Three different atoms in a one-dimensional trap

Atoms A, B and C of masses 1, 3 and 1 move on a continuous line, each in a harmonic trap with ħ = ω = 1. Pairs repel by gδ(x − x′), with g(AB) = 3, g(AC) = 3 and g(BC) = 2. E is the third level of even parity of the internal motion, without the centre of mass's ½.

Bounds are rounded outwards (lower ones down, upper ones up). Gaps come from the printed numbers.

In mass-scaled coordinates this is a plane oscillator, where a pair of reduced mass μ makes a δ line of strength γ = g√μ: 3√(3/4) = 2.5981 for AB, 3√(1/2) = 2.1213 for AC and 2√(3/4) = 1.7321 for BC. Each ordering fills a wedge of angle φ, with cos²φ = (3/4) × (1/2)/1² = 3/8 (52.24°) for BAC, cos²φ = (3/4) × (3/4)/3² = 1/16 (75.52°) for ABC and cos²φ = (1/2) × (3/4)/1² = 3/8 (52.24°) for ACB. Free levels are 1, 3, 3, 3, 5, 5, 5, 5, …, and hard cores on all three pairs give 1 + 180°/52.24° in ACB, so 3 ≤ E ≤ 4.446.

In the free states with (2, 0), (1, 1) and (0, 2) quanta along and across AB, √π V = 2.5981 × [[1, 0, 0], [0, 0, 0], [0, 0, 1/2]] + 2.1213 × [[43/128, 0.0428, 45/128], [0.0428, 45/64, 0.2995], [45/128, 0.2995, 59/128]] + 1.7321 × [[0.4434, 0.1391, 0.0879], [0.1391, 45/256, −0.3102], [0.0879, −0.3102, 0.8809]] ≈ [[4.079, 0.332, 0.898], [0.332, 1.796, 0.098], [0.898, 0.098, 3.803]], with eigenvalues 1.748, 3.048 and 4.882, so first order estimates 3 + 3.048/√π = 4.720, beyond even the hard-core value.

Weinstein weakens each line by letting it act on only n Hermite modes. With G their free resolvent, each negative eigenvalue of 1/γ + G(ε) is a level lifted above ε. Take ε = 3.31 and the mode exp(−x²/2), which leaves 2.81 for the motion across. On one line G = Γ(−1.155)/2Γ(−0.655) = −0.7908. Between lines √π G = Σⱼ C(2j, j) 4⁻ʲ cos²ʲφ/(2j + 1 − ε):
AB and AC: −1/2.31 − (3/16)/0.31 + (27/512)/1.69 + (135/8192)/3.69 + 0.00541/5.69 + …, so the whole series gives G = −0.5646
AB and BC: −1/2.31 − (1/32)/0.31 + (3/2048)/1.69 + 7.63×10⁻⁵/3.69 + 4.17×10⁻⁶/5.69 + …, so G = −0.3006
AC and BC: −1/2.31 − (3/16)/0.31 + (27/512)/1.69 + (135/8192)/3.69 + 0.00541/5.69 + …, so G = −0.5646.
On AB, AC and BC, 1/γ + G = [[0.3849 − 0.7908, −0.5646, −0.3006], [−0.5646, 0.4714 − 0.7908, −0.5646], [−0.3006, −0.5646, 0.5774 − 0.7908]], with eigenvalues −1.28, −0.015 and 0.357. Of four free levels under 3.31, two can stay, so E ≥ 3.31. At 3.36, [[−0.269, −0.511, −0.288], [−0.511, −0.183, −0.511], [−0.288, −0.511, −0.077]] lifts one of four, too few.

Rayleigh–Ritz with polynomials in each wedge's polar coordinates gives upper bounds. Gaps are relative to the shift from 3, about 0.911.
n | trial functions | lower | upper | gap | time
1 | hard cores | 3.31 | 4.45 | 125% | 60 ms
2 | 19 | 3.907 | 3.974 | 7.4% | 80 ms
4 | 61 | 3.910800 | 3.910867 | 0.0074% | 90 ms
8 | 127 | 3.9108559 | 3.9108601 | 0.00046% | 0.13 s
16 | 271 | 3.91085934 | 3.91086001 | 7.4×10⁻⁵% | 0.25 s
So 3.91085934 ≤ E ≤ 3.91086001. Eight modes give 3.552 without AB (whose trial ⟨V⟩ is 0.227), 3.908 without AC (whose trial ⟨V⟩ is 0.004) and 3.641 without BC (whose trial ⟨V⟩ is 0.187).

The same methods enclose the other low levels of this symmetry.
level | free | bounds (lower at n = 8) | all cores hard
lowest | 1 | [2.6427, 2.6442] | 1 + 180°/75.52° ≈ 3.383 in ABC
second | 3 | [3.557329, 3.557424] | 1 + 180°/52.24° ≈ 4.446 in BAC
fourth | 3 | [4.5002, 4.5047] | 3 + 180°/75.52° ≈ 5.383 in ABC
fifth | 5 | [5.263740, 5.263742] | 1 + 360°/75.52° ≈ 5.767 in ABC
sixth | 5 | [5.49901, 5.49925] | 3 + 180°/52.24° ≈ 6.446 in BAC

Scaling all couplings:
g(AB), g(AC), g(BC) | lower at n = 16 | upper
0.3, 0.3, 0.2 | 3.1602809 | 3.1602811
1.5, 1.5, 1 | 3.6123480 | 3.6123494
6, 6, 4 | 4.1572169 | 4.1572173
30, 30, 20 | 4.3900222 | 4.3900226